The best order of 5 unequal ions in a linear harmonic trap

5 classical particles move on the x axis: 1 of kind A (charge q = 1, trap energy 0.5x²), 3 of kind B (charge q = 2, trap energy x²) and 1 of kind C (charge q = 3, trap energy 1.5x²). A pair at distance r adds qq′/r. Find the order in the ground state, and enclose its energy E₀.

Bounds, including the cost of other orders, are rounded outwards (lower ones down, upper ones up) after allowing for numerical error, which can move even a round value, and the closest rival's energy is rounded down and its slack up. Percentages come from the printed bounds.

Clusters first. Write each trap energy as kx²/2. The k total 10, so Lagrange's identity bounds the trap energy below by Σ_pairs kk′r²/20, and each pair can be minimized alone.
pair | number | energy | best r | minimum
AB | 3 | (1/10)r² + 2/r | 2.154 | 1.3925
AC | 1 | (3/20)r² + 3/r | 2.154 | 2.0887
BB | 3 | (1/5)r² + 4/r | 2.154 | 2.7850
BC | 3 | (3/10)r² + 6/r | 2.154 | 4.1774
So E₀ ≥ 27.15. The sum of a triple's three such pair energies has the minimum (certified as below) ABB 6.120 (×3), ACB 8.290 (×3), BBB 9.322 (×1), BCB 12.281 (×3). Each pair lies in 3 triples, and dividing the total by 3 gives E₀ ≥ 29.79. The 5 clusters of 4, divided by 3, give 31.96.

In a fixed order each pair energy is convex in x′ − x, so it lies above its tangent at trial positions, a constant force qq′/r². The particles then decouple. With G the net force on one from the others, minimizing kx²/2 − Gx gives E ≥ E_trial − Σ (kx − G)²/(2k) for that whole order. Take ABCBB at −2.56, −1.5, −0.24, 0.98, 2.16. For each later particle, a row gives the distance, the pair energy and the force on that particle.
A₁ | 1.06, 1.886792, 1.78 | 2.32, 1.293103, 0.5574 | 3.54, 0.564972, 0.1596 | 4.72, 0.423729, 0.0898
B₂ | 1.26, 4.761905, 3.7793 | 2.48, 1.612903, 0.6504 | 3.66, 1.092896, 0.2986
C₃ | 1.22, 4.918033, 4.0312 | 2.4, 2.5, 1.0417
B₄ | 1.18, 3.389831, 2.8727
particle | G | kx | slack
A₁ | −2.5868 | −2.56 | 0.000359
B₂ | −2.9483 | −3 | 0.000668
C₃ | −0.7362 | −0.72 | 4.37×10⁻⁵
B₄ | 1.9685 | 1.96 | 1.81×10⁻⁵
B₅ | 4.3028 | 4.32 | 7.40×10⁻⁵
The rows' pair energies sum to 4.168596 + 7.467704 + 7.418033 + 3.389831, and the trap adds 11.239200. The minimum for ABCBB is therefore in [33.6822, 33.6834].

trial for ABCBB | lower | upper | gap/E₀
equal spacing 1.2 from −2.6, matched to the equilibrium | 33.37 | 33.75 | 1.1%
equilibrium rounded to 0.1 | 33.609 | 33.701 | 0.27%
equilibrium rounded to 0.01 | 33.6822 | 33.6834 | 0.0036%
equilibrium rounded to 0.001 | 33.6832077 | 33.6832173 | 2.9×10⁻⁵%
Measured from the final upper bound, the cluster bounds leave 19%, 12% and 5.1%.

The closest rival, ABBCB, taken at −2.59, −1.53, −0.44, 0.76, 2.12, has the unbalanced forces 0.0199, 0.0289, −0.0976, 0.0542, 0.0047, so it can't go below its energy less its slack, 33.7464 − 0.0033 = 33.7431. Certifying all 10 orders (up to reflection) at their equilibria, in interval arithmetic, took 0.02 s.
rank | order | spacings | E, at least
1 | ABCBB | 1.07, 1.26, 1.22, 1.18 | 33.6832159
2 | ABBCB | 1.06, 1.08, 1.21, 1.36 | 33.7461
3 | ACBBB | 1.25, 1.22, 1.05, 1.17 | 33.845
4 | BACBB | 0.95, 1.02, 1.21, 1.18 | 33.936
5 | BABCB | 0.93, 0.86, 1.20, 1.36 | 34.023
6 | BBACB | 1.16, 0.84, 0.98, 1.35 | 34.079
7 | ABBBC | 1.05, 1.07, 1.04, 1.27 | 34.084
8 | BABBC | 0.93, 0.85, 1.03, 1.27 | 34.367
9 | BBBAC | 1.16, 1.03, 0.84, 1.03 | 34.391
10 | BBABC | 1.15, 0.83, 0.82, 1.26 | 34.449
The first equilibrium's energy is at most 33.6832160. So 33.6832159 ≤ E₀ ≤ 33.6832160, and the ground state is ABCBB. Any inequivalent order costs at least 0.062 more, about 0.18% of E₀.